Ground-state bootstrap of three coupled Kerr oscillators

Bosonic modes a, b and c have, with no cut-off on the number of quanta,
  H = a†²a² − 2a†a + b†²b² − 2b†b + c†²c² − 2c†c − (a†b† + ab) − (b†c† + bc).
Bound its lowest eigenvalue E₀ on both sides.

Bounds, including derived ones, are rounded outwards (lower ones down, upper ones up). Widths and growth factors come from the printed numbers.

H conserves a†a − b†b + c†c. Means are taken in a ground state, averaged over all phase rotations that fix H, (a, c) → (c, a) and complex conjugation, so they are real. The equations of motion are
  [a, H] = 2a†a² − 2a − b†
  [b, H] = 2b†b² − a† − 2b − c†
  [c, H] = 2c†c² − b† − 2c
Stationarity, ⟨[O, H]⟩ = 0, gives
  O = ab: 2⟨a†a²b⟩ + 2⟨b†ab²⟩ − ⟨a†a⟩ − 4⟨ab⟩ − ⟨c†a⟩ − ⟨b†b⟩ − 1 = 0
  O = bc: 2⟨b†b²c⟩ + 2⟨c†bc²⟩ − ⟨c†a⟩ − ⟨b†b⟩ − 4⟨bc⟩ − ⟨c†c⟩ − 1 = 0
No operator lowers the ground energy, so ⟨O†[H, O]⟩ ≥ 0:
  O = a: −2⟨a†²a²⟩ + 2⟨a†a⟩ + ⟨ab⟩ ≥ 0
  O = a†: 2⟨a†²a²⟩ + 2⟨a†a⟩ − ⟨ab⟩ − 2 ≥ 0
  O = b: −2⟨b†²b²⟩ + ⟨ab⟩ + 2⟨b†b⟩ + ⟨bc⟩ ≥ 0
  O = b†: 2⟨b†²b²⟩ − ⟨ab⟩ + 2⟨b†b⟩ − ⟨bc⟩ − 2 ≥ 0
  O = a†a: ⟨ab⟩ ≥ 0
  O = a†b: 2⟨a†²b†a²b⟩ − 2⟨a†b†²ab²⟩ + ⟨a†a²b⟩ + 4⟨a†b†ab⟩ + ⟨a†abc⟩ − ⟨b†ab²⟩ − 2⟨b†²b²⟩ + 2⟨ab⟩ + ⟨bc⟩ ≥ 0

By themselves, squares O†O with O above degree 2 add nothing, since their leading terms can't cancel. They count in the rows that impose both ⟨O†O⟩ ≥ 0 and ⟨O†[H, O]⟩ ≥ 0. The table has the least and greatest ⟨H⟩ that the constraints allow, for all O up to a degree, from exactly checked semidefinite duals. The width between them is relative to 3.49, the best upper bound's gain over the best coherent state, whose energy is about −8.449.

constraints | free moments | lower | upper | width | seconds
squares only | 17 | −12.18 | none | — | 0.1
both, degree 2 | 32 | −12.17 | −4.38 | 2.2 | 0.3
both, degree 3 | 76 | −12.07 | −10.11 | 0.56 | 0.9
both, degree 4 | 147 | −12.010 | −11.78 | 0.066 | 8
both, degree 5 | 257 | −11.9429843 | −11.9351 | 0.0023 | 130

A trial state with 18 oscillator states a mode gives E₀ ≤ −11.9429778. With constraints left out at degree 4, each bound's distance from the opposite end of the best interval, [−11.9429843, −11.9429778], grows by the factor in brackets:

restriction | lower | upper
O above degree 2 only annihilates | −12.14 (×2.9) | −5.43 (×40)
O above degree 2 has at most one creation operator | −12.05 (×1.6) | −9.62 (×14)
no O above degree 2 mixes modes | −12.08 (×2.0) | −6.61 (×33)
⟨O†[H, O]⟩ ≥ 0 only to degree 3, stationarity kept | −12.010 (×1.0) | −11.71 (×1.4)
⟨O†O⟩ only to degree 3 | −12.025 (×1.2) | −11.49 (×2.8)

With ⟨H⟩ at most the trial state's energy, the constraints bound other means, beside uncertified values.

mean of | certified at degree 4 | an optimum with squares only
a†a | [1.77, 2.06] | 1.93
b†b | [2.11, 2.36] | 2.25
a†²a² | [1.90, 2.73] | 2.25
a†b† + ab | [3.980, 4.045] | 3.99
a†b†ab | [4.58, 4.77] | 4.70

The best coherent state, rounded to a = 1.2, b = 1.4 and c = 1.2, gives E₀ ≤ −8.411. On the Fock states |1, 1, 2⟩, |2, 1, 1⟩, |2, 2, 2⟩, |2, 3, 3⟩, |3, 3, 2⟩,
  H = [−6, 0, −2, 0, 0; 0, −6, −2, 0, 0; −2, −2, −6, −3, −3; 0, 0, −3, −2, 0; 0, 0, −3, 0, −2],
and the vector (0.48, 0.48, 1, 0.37, 0.37) gives E₀ ≤ −10.14. The ratio ⟨a†²a²⟩/⟨a†a⟩² is in [0.44, 0.88], so the number distribution is narrower than Poisson's.